Is there a gap in a qutrit chain with the moves 001 ↔ 100 and 002 ↔ 011?

Each site of an infinite chain has the states |0⟩, |1⟩, |2⟩, and H = Σhᵢ, where hᵢ acts on 3 consecutive sites as P₁ + P₂ + P₃, with orthogonal projectors on
P₁: 2|001⟩ − 3|100⟩
P₂: |002⟩ − |011⟩
P₃: |211⟩
Bound Δ, the infimum of the positive spectrum over all finite defects and domain walls between zero-energy states.

All bounds are rounded outwards (lower ones down, upper ones up).

The moves conserve the count N(1) + 2N(2). Up to period 3, the repeating patterns on which no term acts are 0, 1, 2, 01, 02, 12, 012, 021, 022 and 122.

Upper bounds. H maps a finite defect in such patterns only to other shapes and positions of it, and any positive level among these is at least Δ (z is the Bloch phase per step, tried at ±1). A search of hundreds of defects for low levels gave these examples:
- …000 1 000… only hops, in steps of 2. On it 13H = 13 − 6z − 6z⁻¹. At z = 1 this is 1/13.
- …222 000 222…, …222 0011 222…, …222 1001 222…, …222 1100 222… and …222 11011 222… form a closed class, which stays in place. On it 26H = [[13,−13,0,0,0], [−13,21,−12,0,0], [0,−12,26,−12,0], [0,0,−12,57,−13], [0,0,0,−13,39]]. Here the lowest level is at most 0.02958.
- …222 00000 222… belongs to a closed class of 23 shapes, which stays in place. Here the lowest level is at most 0.007055.
- …222 000 0202… reaches more than 1000 shapes. Keeping 3, 10, 40, 200, 1000 of them, always adding the narrowest neighbour (widths up to 5, 7, 9, 13, 17), and minimizing ⟨H²⟩/⟨H⟩, which ignores zero modes, gives Δ ≤ 0.395, 0.0496, 0.0133, 0.00517, 0.00517.

On 4 sites, h₁+h₂ splits the strings on which it acts into connected classes:
0001 0100 (and 6 more with this spectrum): [[4,−6], [−6,9]]/13, eigenvalues 0, 1
0002 0011 1001 1100: [[13,−13,0,0], [−13,21,−12,0], [0,−12,26,−12], [0,0,−12,18]]/26, characteristic polynomial x(x − 1)(169x² − 338x + 107), eigenvalues 0, (13 − √62)/13, 1, (13 + √62)/13
0012 1002 1011: [[8,−12,0], [−12,31,−13], [0,−13,13]]/26, characteristic polynomial x(26x² − 52x + 17), eigenvalues 0, (26 − 3√26)/26, (26 + 3√26)/26
0211 (and 5 more with this spectrum): 1

On 5 sites, h₁+h₂+h₃ has these lowest classes:
00002 00011 00200 01001 01100 (and 1 more with this spectrum): [[13,−13,0,0,0], [−13,21,0,−12,0], [0,0,13,0,−13], [0,−12,0,26,−12], [0,0,−13,−12,31]]/26, characteristic polynomial x(338x⁴ − 1352x³ + 1787x² − 870x + 115), eigenvalues 0, 0.207, 0.709, 1.29, 1.79
00020 00110 10010 11000: [[13,−13,0,0], [−13,21,−12,0], [0,−12,26,−12], [0,0,−12,18]]/26, characteristic polynomial x(x − 1)(169x² − 338x + 107), eigenvalues 0, (13 − √62)/13, 1, (13 + √62)/13
00021 00102 00111 10002 10011 11001 11100: [[13,0,−13,0,0,0,0], [0,8,0,−12,0,0,0], [−13,0,21,0,−12,0,0], [0,−12,0,31,−13,0,0], [0,0,−12,−13,39,−12,0], [0,0,0,0,−12,26,−12], [0,0,0,0,0,−12,18]]/26, eigenvalues 0, 0.118, 0.305, 0.812, 1.24, …
00211 01111: [[3,−1], [−1,1]]/2, characteristic polynomial 2x² − 4x + 1, eigenvalues (2 − √2)/2, (2 + √2)/2
20002 20011 21001 21100: [[13,−13,0,0], [−13,21,−12,0], [0,−12,26,−12], [0,0,−12,44]]/26, characteristic polynomial 169x⁴ − 676x³ + 835x² − 318x + 8, eigenvalues 0.0270, 0.665, 1.34, 1.97

Lower bounds. Let εₘ be the least nonzero level of m consecutive terms with open ends. Terms more than 2 apart commute, so their products are ≥ 0, and ‖h‖ ≤ 1. Squaring the block and adding its translates, as Knabe did, then gives Δ ≥ (mεₘ − 2²)/(m − 2), which no length below makes positive. A semidefinite program also looks for a γ for which H² − γH splits into positive m-term pieces and positive distant products, so Δ ≥ γ.
m | largest matrix | εₘ ≥ | in the class of | unknowns in the program | γ | seconds
3 | 7 | 0.0270 | 20002 | 22 | fails (≈ −0.69) | 0.04
4 | 12 | 0.0110 | 000202 | 125 | fails (≈ −0.62) | 0.1
5 | 20 | 0.00318 | 0002021 | 634 | fails (≈ −0.14) | 0.5
6 | 38 | 0.00318 | 00020212 | 2975 | fails (≈ −0.087) | 11

So Δ ≤ 0.00517, and none of these lower bounds is positive.